Extinction rate of a population with double branching, drift and pair reproduction

Each site of an infinite chain is empty (0) or holds a particle (1). Strings of adjacent sites change as follows:
1 → 0 at rate 1
010 → 111 at rate 0.25
01 → 10 at rate 0.25
110 → 111 and 011 → 111 at rate 0.75 each
Bound the gap α above the empty state: the supremum of the rates at which the mean particle number decays exponentially from every finite start.

Bounds are rounded outwards (lower ones down, upper ones up). Percentages come from the printed bounds.

Let [w] count the occurrences of a pattern w, with * for any site, and let a prime denote the expected rate of change. Empty sites can be eliminated, as in [10] = [1] − [11]. Then
[1]′ = −0.5[1] + 0.5[11] − [111]
[11]′ = 0.5[1] − 1.75[11] + 0.75[1*1] − 1.5[111] + 0.5[1*11] + 0.5[11*1] − [1111]
[111]′ = 0.25[1] + [11] + 0.5[1*1] − 5[111] + 0.75[1*11] + [11*1] − 1.5[1111] + [11*11] − [11111]

Lower bounds. These equations need not close. It is enough to find a combination F, at least a multiple of the particle number, with F′ ≤ −γF in every finite configuration; then α ≥ γ.
- F = [1] has F′ = −0.5[1] + 0.5[11] − [111]. On the configurations 1, 11, 101, 111, 1001, 1011, 1101, 1111, −F′/F is 0.50, 0.25, 0.50, 0.50, 0.50, 0.33, 0.33, 0.63. In general −F′ − 0.25F = 0.25[010] + 0.75[111] ≥ 0, so α ≥ 0.25.
- F = 50[1] + 9[11] − 14[111] = 45[1] + 5[01] + 14[011] has F′ = −24[1] − 4.75[11] − 0.25[1*1] + 6.5[111] − 6[1*11] − 9.5[11*1] + 12[1111] − 14[11*11] + 14[11111]. On the configurations 1, 11, 101, 111, 1001, 1011, 1101, 1111, −F′/F is 0.48, 0.48, 0.48, 0.49, 0.48, 0.52, 0.54, 0.51. In general −F′ − 0.48F = 0.43[11] + 0.25[101] + 0.47[111] + 6[1011] + 9.5[1101] + 3.5[1111] + 14[11011] ≥ 0, so α ≥ 0.48.

Upper bounds. Ending the process once its particles span more than 3 sites only speeds the decay. The shapes 1, 11, 101, 111 then have the generator G = [[−1.25,0,0,0.25], [2,−3.75,0.25,1.5], [2,0.25,−3,0], [0,2,1,−4.75]]. The vector f = (6, 8, 7, 6) has −Gf = (6, 7.25, 7, 5.5) ≤ 1.00f, so α ≤ 1.00. Widths 2, 4, 6, 9, 12 with f optimized give 1.26, 0.800, 0.607, 0.522, 0.5049 (the last in 4 s).

An F with F′ ≥ −γF likewise gives α ≤ γ. Linear programs over the patterns up to each length, verified in integers, give:
length | α ≥ | α ≤ | seconds
1 | 0.250 | 1.00 | 0.2
2 | 0.250 | 0.750 | 0.2
3 | 0.484 | 0.596 | 0.2
4 | 0.4963 | 0.551 | 0.2
5 | 0.4994 | 0.526 | 0.3
6 | 0.5003 | 0.515 | 0.6
8 | 0.5006 | 0.5046 | 9.7

So 0.5006 ≤ α ≤ 0.5046, a width of 0.79% of the upper bound. Counts of single sites reach 50% of the upper bound.